Delsarte–Yudin and Cohn–Woo three-point bounds for 34 particles on the sphere S⁴ with the Riesz repulsion 1/r⁶

N = 34 classical particles lie on the unit sphere in ℝ⁵, and r is the chord between two. The energy E sums 1/r⁶ over all 561 pairs, and E₀ is its minimum.

Bounds are rounded outwards (lower ones down, upper ones up). The percentages that pairs and triples leave or close come from the printed bounds, and shares of the slack are rounded so that they add up.

With t = x·y = 1 − r²/2, a pair has f(t) = 1/(2 − 2t)³. The zonal polynomials of S⁴ are P₁ = t, P₂ = (5t² − 1)/4, P₃ = (7t³ − 3t)/4, P₄ = (21t⁴ − 14t² + 1)/8, P₅ = (33t⁵ − 30t³ + 5t)/8, P₆ = (429t⁶ − 495t⁴ + 135t² − 5)/64, … By the addition theorem, each structure factor S_k = 1 + (1/17) Σ_pairs P_k(t) is a sum of squares. For h = Σ c_k P_k,
E = 578 c₀ − 17 h(1) + Σ_pairs (f − h) + 17 Σ_(k≥1) c_k S_k,
so E₀ ≥ 578 c₀ − 17 h(1) if h ≤ f and c₁, c₂, … ≥ 0.

Where should h touch f? The uniform moments are ⟨t^j⟩ = 0, 1/5, 0, 3/35, 0, 1/21, … If S₁ to S_m vanished, a particle's 33 partners would have Σ t^j = 34⟨t^j⟩ − 1 = −1, 29/5, −1, 67/35, −1, 13/21, … up to j = m. Rule m, the Gauss or Radau quadrature for these sums, puts w partners at each root t of a polynomial. As f's derivatives are nonnegative, its Hermite interpolant there is an h ≤ f. Each has c_k ≥ 0, and proves E₀ ≥ 17 Σ w f. The last column is the rule's own 1 + Σ w P_(m+1)(t), which no real configuration can make negative. All entries are calculated from the unrounded t and w.
m | polynomial | t (w) | f(t) | lower bound | S_(m+1)
1 | 33t + 1 | −1/33 (33) | 0.1143 | 64 | −7.2
2 | (t + 1)(20t − 3) | −1 (5.17), 3/20 (27.83) | 0.01563, 0.2035 | 97.6 | −7.1
3 | 35t² + 5t − 6 | −0.492 (14.88), 0.349 (18.12) | 0.03767, 0.4525 | 148.8 | −2.0
4 | (t + 1)(21t² − t − 3) | −1 (1.25), −0.355 (16.54), 0.403 (15.21) | 0.01563, 0.05026, 0.5861 | 165.9 | −0.76
5 | 49t³ + 35t² − 11t − 5 | −0.837 (2.79), −0.293 (15.84), 0.416 (14.38) | 0.02017, 0.05779, 0.6270 | 169.73 | 2.8
At m = 6, the rule has a root outside (−1, 1). Rule 5 has S₇ = 2.5, S₈ = −0.81, S₉ = 0.48, S₁₀ = 1.4, S₁₁ = 1.1. Imposing S_k ≥ 0 up to k = 20 gives 170.15.

For an explicit h of degree 5, round the nodes to −0.8, −0.8, −0.3, −0.3, 0.4, 0.4 (doubled where h is tangent). Calculated unrounded and shown to 5 decimals, f's divided differences are
order 0: 0.02143, 0.02143, 0.0569, 0.0569, 0.5787, 0.5787
order 1: 0.03572, 0.07092, 0.1313, 0.74544, 2.89352
order 2: 0.0704, 0.12075, 0.87735, 3.06868
order 3: 0.10068, 0.6305, 3.13048
order 4: 0.44151, 2.08332
order 5: 1.36817
h = 0.02143 + 0.03572(t + 0.8) + 0.0704(t + 0.8)² + 0.10068(t + 0.8)²(t + 0.3) + 0.44151(t + 0.8)²(t + 0.3)² + 1.36817(t + 0.8)²(t + 0.3)²(t − 0.4)
= 0.10831 + 0.2841t + 0.80537t² + 2.18023t³ + 2.90422t⁴ + 1.36817t⁵
= 0.51832 + 1.54424 P₁ + 2.19322 P₂ + 1.95659 P₃ + 1.10637 P₄ + 0.33168 P₅.
Here f − h = (t + 0.8)²(t + 0.3)²(t − 0.4)² f⁽⁶⁾(ξ)/720 ≥ 0, h(1) = 7.6504 and E₀ ≥ 169.5.

Could real particles follow rule 5? Call its shells A, B, C. The polynomials ℓ_a = Σ ℓ_ak P_k that are 1 on shell a and 0 on the others are 0.1146 − 0.18 P₁ + 1.1749 P₂, 0.3839 − 1.0924 P₁ − 2.0756 P₂, 0.5015 + 1.2723 P₁ + 0.9007 P₂. Sums of their products would be uniform averages, so a pair in shell c, at t, would carry 34 Σ ℓ_ak ℓ_bk P_k(t)/n_k − ℓ_a(1)δ_bc − ℓ_b(1)δ_ac triangles with the other sides a and b, where n_k = 1, 5, 14 counts harmonics. The table uses the unrounded t and ℓ, and takes each triangle on one of its sides.
ab on c | Gram determinant | count
AA on A | −2.273 | 0.14
AB on A | −0.897 | −0.542
AC on A | 0.009 | 2.19
BB on A | −0.016 | 4.763
BC on A | 0.245 | 11.615
CC on A | −0.335 | 0.57
BB on B | 0.692 | 6.708
BC on B | 0.727 | 7.289
CC on B | 0.467 | 5.041
CC on C | 0.625 | 7.712
The count is negative for AB on A. The count is positive, although a negative determinant forbids the triangle, for AA on A, BB on A and CC on A.

For three distinct particles x, y, z let u = x·y, v = x·z, p = y·z − uv and q = (1 − u²)(1 − v²). The zonal polynomials of the azimuths about x become Q₀ = 1, Q₁ = p, Q₂ = (4p² − q)/3, Q₃ = 2p³ − pq, Q₄ = (16p⁴ − 12p²q + q²)/5, Q₅ = (16p⁵ − 16p³q + 3pq²)/3, … Averaged over triples, M_k[i, j] = 32⟨u^i v^j Q_k⟩ + ⟨u^(i+j) (1 − u²)^k⟩ is positive semidefinite, by the same addition theorem, and the Gram determinant requires q ≥ p². A semidefinite program adds this up to total degree D, and interval arithmetic verifies its bound.
D | moments | nearest shells t (w) with w > 0.06, uncertified | lower bound | seconds
10 | 66 | …, −0.92 (1), −0.47 (8.4), −0.17 (9.4), 0.42 (12.3), 0.47 (1.6) | 171.36 | 0.7
12 | 101 | …, −0.52 (5.5), −0.28 (8.3), −0.09 (4.2), 0.42 (12), 0.48 (1.7) | 172.37 | 1.0
14 | 146 | …, −0.4 (8), −0.14 (7.2), 0.19 (0.9), 0.43 (13), 0.56 (0.1) | 172.71 | 7.0
16 | 203 | …, −0.46 (8.6), −0.23 (5), −0.04 (4.3), 0.33 (1.4), 0.44 (12) | 173.19 | 23

The best of 1000 numerical descents has, numerically, 4 kinds of site (16 + 12 + 4 + 2), with t from −1 to 0.546. Its verified energy gives 173.19 ≤ E₀ ≤ 176.84. Pairs alone leave 3.8% of the upper bound. Triples close 18.1% of that at D = 10, 33.2% at D = 12, 38.3% at D = 14 and 45.4% at D = 16, leaving 2.1%.

At D = 12 the gain over pairs (uncertified) falls to 83% without M₀, 18% without M₁, 54% without M₂ and 78% without M₃. It stays above 95% without any one of q ≥ p², M₄ and M₅. These tests don't cover the other constraints. At D = 16, S₁ to S₉ are 0, 0.0013, 0, 0.0020, 0.14, 3.1, 1.1, 0.89, 0.13 in the relaxed optimum (where 0 means under 10⁻⁴) and 0, 0.0038, 0, 0.039, 0, 3.7, 0, 1.5, 0 in the trial. On the trial, the certificate's slack comes from penalized triangles (39%), M₂ (21%), M₃ (18%), M₄ (11%) and smaller terms (11%). No pair's slack can exceed the gap, so interval bounds on it show that a ground state has every r ≥ 0.57.